Weighted clusters for the spin-1 Heisenberg model with single-ion anisotropy on the bilayer kagome lattice, J = (1, 1), Δ = 1, D = −1

Spins 1 sit on the infinite bilayer kagome lattice. Its 2D cell has six sites (A1 to A6), and A2(0,1) is A2 shifted by (0,1) cells. Each cell's 15 bonds form two symmetry classes:
class 1, J₁ = 1: A1–A2, A1–A2(0,1), A1–A3, A1–A3(−1,1), A2–A3, A2–A3(−1,0), A4–A5, A4–A5(−1,1), A4–A6, A4–A6(0,1), A5–A6, A5–A6(1,0) (in a layer, making separate nets)
class 2, J₂ = 1: A1–A4, A2–A6, A3–A5 (rungs, making dimers)
H = Σ J (SˣᵢSˣⱼ + SʸᵢSʸⱼ + Δ SᶻᵢSᶻⱼ) + D Σ (Sᶻᵢ)² counts each bond once, with Δ = 1, D = −1 and ħ = 1. Bound the ground-state energy per site, e.

Bounds are rounded outwards (lower ones down, upper ones up). Unless stated otherwise, gaps and percentages come from the printed numbers.

Let t₁, t₂ be the means of ⟨SˣSˣ + SʸSʸ⟩ over each class, z₁, z₂ those of ⟨SᶻSᶻ⟩ over each class and q that of ⟨(Sᶻ)²⟩ over the sites. Then e = 2t₁ + 0.5 t₂ + 2z₁ + 0.5 z₂ − q. One bond splits by its total Sᶻ, with levels −2, 1, −1, −1, 1, 1. (Sᶻ)² is 0 or 1. Term by term, e ≥ −(5/2) × 2 − 1 = −6.0000.

Any state bounds e from above. These repeat a unit along the given cell vectors, perhaps with commuting or disjoint gates on top, so that interval arithmetic can evaluate them on the infinite lattice.
optimized unit | repeated by | e ≤
six unentangled spins | (1,0) (0,1) | −2.2881
one 10-site and one 8-site cluster | (1,0) (1,−3) | −2.5055
one 6-site cluster joined by two 3-site gates | (1,0) (0,1) | −2.5933

For Anderson's cluster bound, spread one cell's total couplings, 12 for t₁, 3 for t₂, 12 for z₁, 3 for z₂ and −6 for q, over the matching terms in a cluster, to make an operator W. Averaged over its symmetry copies, ⟨W⟩ = 6e in the ground state, so e ≥ λ/6 for its lowest eigenvalue λ. The weights can be tuned, and other terms added with weights that cancel over equivalent places, since neither changes that average. These are five of 19 clusters tried with tuned weights, each the best trade-off of bound and simplicity in its size range, except II, picked as a weaker contrast:
I, a class-1 triangle with one of its nine neighbours: A1, A2, A3, A6
II, a square: A1, A2, A6, A4
III, a class-1 triangle with two of its nine neighbours: A1, A2, A3, A4, A5
IV, A1 with its five neighbours and one further site: A1, A2, A3, A2(0,1), A3(−1,1), A4, A5(−1,1)
V, a class-1 triangle with six of its nine neighbours: A1, A2, A3, A4, A5, A1(1,−1), A3(−1,1), A2(1,0), A2(0,1)

The table has certified lower bounds on e, with the number of free weights in brackets. The gap is from a row's best bound to the best trial state's energy, relative to 1.9266, that state's depth below the infinite-temperature energy −2/3.
cluster | sites | bonds by class | equal weights | tuned weights | added pair terms | added three-site terms | gap | seconds
I | 4 | 3+1 | −3.1315 | −3.0721 (4) | −3.0327 (5) | −3.0247 (7) | 22% | 0.3
II | 4 | 2+2 | −4.8779 | none free | none free | none free | 119% | 0.2
III | 5 | 4+2 | −3.4390 | −3.0062 (6) | −2.9924 (11) | −2.9918 (34) | 21% | 1
IV | 7 | 7+2 | −3.1165 | −2.8321 (20) | −2.7892 (48) | −2.7728 (202) | 9.3% | 39
V | 9 | 10+2 | −2.9973 | −2.7956 (14) | −2.7680 (34) | not run | 9.1% | 20
On V, tuned weights close 50% of the gap from −2.9973 and added pair terms 6.8%.

Number the sites of III from 1 to 5. Each row's terms share its weight evenly.
for | terms | equal weight | mean in a ground state of that W | tuned weight
t₁ | 1–2, 2–3 | 6 | −0.670 | 7.5
t₁ | 1–3 | 3 | −0.497 | 4.5
t₁ | 4–5 | 3 | −1.068 | 0
t₂ | 1–4, 3–5 | 3 | −0.549 | 3
z₁ | 1–2, 2–3 | 6 | −0.336 | 7.6
z₁ | 1–3 | 3 | −0.277 | 4.4
z₁ | 4–5 | 3 | −0.693 | 0
z₂ | 1–4, 3–5 | 3 | −0.369 | 3
q | 1, 3 | −2.4 | 0.684 | −4
q | 2 | −1.2 | 0.652 | −1.4
q | 4, 5 | −2.4 | 0.753 | −0.6
Equal weights let t₁ be −1.068 on 4–5 but −0.497 on the equivalent 1–3. Tuning gives these two terms the weights 0 and 4.5, and both means become −0.535 in a mixture of the tuned W's lowest states. For total Sᶻ = 0, 1, 2, 3, 4, W's lowest levels are −18.0373, −18.0442, −17.5007, −14.1380, −3.4009, and no other sector goes below the least of them. With these rounded weights, interval Cholesky factorization proves W ≥ −18.0442, so e ≥ −3.0074. The table's −3.0062 comes from a separate certificate, with the weights tuned to seven decimals.

That optimum still tells apart operators that the lattice makes equivalent. Added terms equalize the sets (a) and (b) in turn, each the best of up to four tried, using two of the five further free weights.
set | added terms | mean just before its turn | weight
(a) | SˣSˣ + SʸSʸ on 1–5, 3–4 | 0.351 | 1.09
(a) | SˣSˣ + SʸSʸ on 2–4, 2–5 | 0.209 | −1.09
(b) | Sᶻ₁Sᶻ₅, Sᶻ₃Sᶻ₄ | 0.205 | 0.84
(b) | Sᶻ₂Sᶻ₄, Sᶻ₂Sᶻ₅ | 0.164 | −0.84
The eleven earlier weights are now 6.81, 4.37, 0.82, 3, 7.3, 3.9, 0.8, 3, −4.12, −1.19, −0.69. With this rounding, W ≥ −17.9576, so e ≥ −2.9930, a gain of 0.0144. With unrounded weights, the two steps bring 80% and 20% of the gain. The table's −2.9924 comes from a separate certificate, with all eleven free weights tuned to seven decimals.

The best lower bound is the table's entry for V with added pair terms, whose certificate isn't printed. So −2.7680 ≤ e ≤ −2.5933, which is 0.3052 to 0.4799 below the unentangled state's −2.2881.
uncertified mean | optimum of cluster V | best trial state | difference × coefficient in e
t₁ | −0.3780 | −0.3001 | 0.1558
t₂ | −0.7931 | −0.6975 | 0.0478
z₁ | −0.2694 | −0.2660 | 0.0068
z₂ | −0.6145 | −0.6416 | −0.0136
q | 0.7695 | 0.7916 | −0.0221
The last column adds up to 0.1747, which is cluster V's gap.

Retuning cluster IV, without added terms, at other values of D gives these bounds, beside some of its uncertified means:
D | e ≥ | q
−1.75 | −3.4215 | 0.81
−1.5 | −3.2210 | 0.79
−1.25 | −3.0244 | 0.78
−0.75 | −2.6447 | 0.74
−0.5 | −2.4627 | 0.72
0 | −2.1169 | 0.67
Used as a trial state at another D, the original ground state has energy e + (q)(D + 1), which can't be below that row's bound. Since e ≤ −2.5933, D = 0 gives q ≥ (−2.1169 + 2.5933)/1 ≥ 0.476.